The Ising ferromagnet in a field on a two-dimensional net with coordination 2, 3, 4 and 5, from its Lee–Yang zeros

The infinite net has sites A, B, C and D in each cell (r₁,r₂). The bonds are A–B, A–D, A–D(0,−1), B–C(−1,0), C–C(0,1), C–D, D–D(0,1) and their translates, where a bare letter means cell 0. Relative to all spins up, each bond of unlike spins has weight u = e^(−2βJ) = 1/2, and each down spin z = e^(−2βh) = 1/2. Bound p = lim (ln Z)/N per site.

Bounds, including that on the zeros' angle, are rounded outwards (lower ones down, upper ones up). Gaps come from the printed numbers.

By Lee and Yang all zeros lie at z = e^(iθ), so p is the mean of g(x) = ½ ln(1/4 + (1/2)x) over x = 2 − 2cos θ in [0, 4], and g's derivatives alternate in sign. The cluster expansion p = Σ bₖzᵏ gives cₖ = ⟨cos kθ⟩ = −k bₖ, and then ⟨x⟩ = 2 − 2c₁, ⟨x²⟩ = 6 − 8c₁ + 2c₂, and so on.

A cell has one site of coordination 2, one site of coordination 3, one site of coordination 4 and one site of coordination 5, seven bonds, one triangle and one four-ring. Expanding the density of down spins on Weitz's tree of self-avoiding walks gives, per cell of four sites:
4b₁ = u² + u³ + u⁴ + u⁵, so c₁ = −15/128
4b₂ = u³ + (1/2)u⁴ − u⁵ + (3/2)u⁶ + u⁷ − (5/2)u⁸ − u⁹ − (3/2)u¹⁰, so c₂ = −293/4096
4b₃ = (7/3)u⁶ + 2u⁷ − 4u⁸ − (2/3)u⁹ − u¹⁰ − 9u¹¹ + (1/3)u¹² + 5u¹³ + 3u¹⁴ + (10/3)u¹⁵, so c₃ = −189/8192
4b₄ = (1/2)u⁶ + 4u⁷ + (25/4)u⁸ − 6u⁹ − (35/2)u¹⁰ − 4u¹¹ − (9/4)u¹² − 6u¹³ + (25/2)u¹⁴ + 22u¹⁵ + (95/4)u¹⁶ − (31/2)u¹⁸ − 10u¹⁹ − (35/4)u²⁰, so c₄ ≈ −0.03314
4b₅ = 3u⁷ + 7u⁸ + u⁹ − (44/5)u¹⁰ − 9u¹¹ − 54u¹² − 61u¹³ + 97u¹⁴ + (481/5)u¹⁵ − 16u¹⁶ + 81u¹⁷ + 23u¹⁸ − 100u¹⁹ − (439/5)u²⁰ − 90u²¹ + 5u²² + 54u²³ + 35u²⁴ + (126/5)u²⁵, so c₅ ≈ −0.03516
The next cₖ are about −0.0310, −0.0329, −0.0327, −0.0303, −0.0288, −0.0262.

For k = 0, 1, …, the moments mₖ = ⟨xᵏ⟩ begin 1, 143/64, 13915/2048, 92993/4096, then about 79.4220, 285.535. The means of (4 − x)xᵏ begin 113/64, 4389/2048, 18327/4096, then about 11.3915, 32.1533. These means, and the rules and series below, use the unrounded cₖ.

A Gauss, Radau or Lobatto rule replaces the spectrum by a few weighted nodes with the same moments up to order K, fixing none, one or both ends of x's range as nodes. The others are the roots of a polynomial that is orthogonal under the weight which vanishes at those ends. The rule integrates a Hermite interpolant of g, whose remainder has one sign, so rules with a node at 0 give lower bounds and the others upper bounds.
K = 1: Lobatto gives (113/256) g(0) + (143/256) g(4) ≈ −0.306 + 0.226, so p ≥ −0.080.
   Gauss gives g(143/64), so p ≤ 0.157.
K = 2: Radau gives (61/230) g(0) + (169/230) g(1265/416) ≈ −0.184 + 0.210, so p ≥ 0.026.
   Radau gives 0.6337 g(1.214) + 0.3663 g(4) ≈ −0.049 + 0.149, so p ≤ 0.100.
K = 3: Lobatto gives 0.1848 g(0) + 0.53680 g(2.0878) + 0.2784 g(4) ≈ −0.12809 + 0.06916 + 0.11288, so p ≥ 0.053.
   Gauss, from the roots of 7558144x² − 31549792x + 19140759, gives 0.4455 g(0.7367) + 0.5545 g(3.438) ≈ −0.107 + 0.188, so p ≤ 0.081.
K = 4: Radau, from the roots of x² − 5.084x + 5.300, gives 0.1385 g(0) + 0.4102 g(1.464) + 0.4513 g(3.620) ≈ −0.096 − 0.004 + 0.163, so p ≥ 0.063.
   Radau, from the roots of x² − 3.182x + 1.328, gives 0.33842 g(0.4941) + 0.44144 g(2.688) + 0.22014 g(4) ≈ −0.118 + 0.103 + 0.089, so p ≤ 0.074.

Gaps are relative to the last row's midpoint, p ≈ 0.0694, and K = 9 is skipped.
K | p ≥ | p ≤ | gap/p
5 | 0.0669 | 0.0713 | 6.3%
6 | 0.0683 | 0.0702 | 2.7%
7 | 0.06892 | 0.06972 | 1.2%
8 | 0.06917 | 0.06953 | 0.52%
10 | 0.069338 | 0.069408 | 0.10%
11 | 0.069360 | 0.069392 | 0.046%
These rules and 11 exact moments took 2 s. Up to K = 1 the lower rules don't beat the trivial p ≥ 0. The cluster expansion begins with about 0.05859 + 0.008942 + 0.0009613 + 0.0005179 ≈ 0.06901. Over a range of z, until the bounds grow wide, K = 8 gives:
z | p ≥ | p ≤
1/10 | 0.012085 | 0.012086
1/4 | 0.031692 | 0.031694
1/2 | 0.06917 | 0.06953
3/4 | 0.110 | 0.122

The magnetization is M = ⟨(3/4)/(1/4 + (1/2)x)⟩. That function's derivatives have the opposite signs, so the K = 11 rules swap sides and give 0.83268 ≤ M ≤ 0.83342. The lowest node of the upper rule for p, x = 0.114, proves that zeros come within 0.340 radians of z = 1.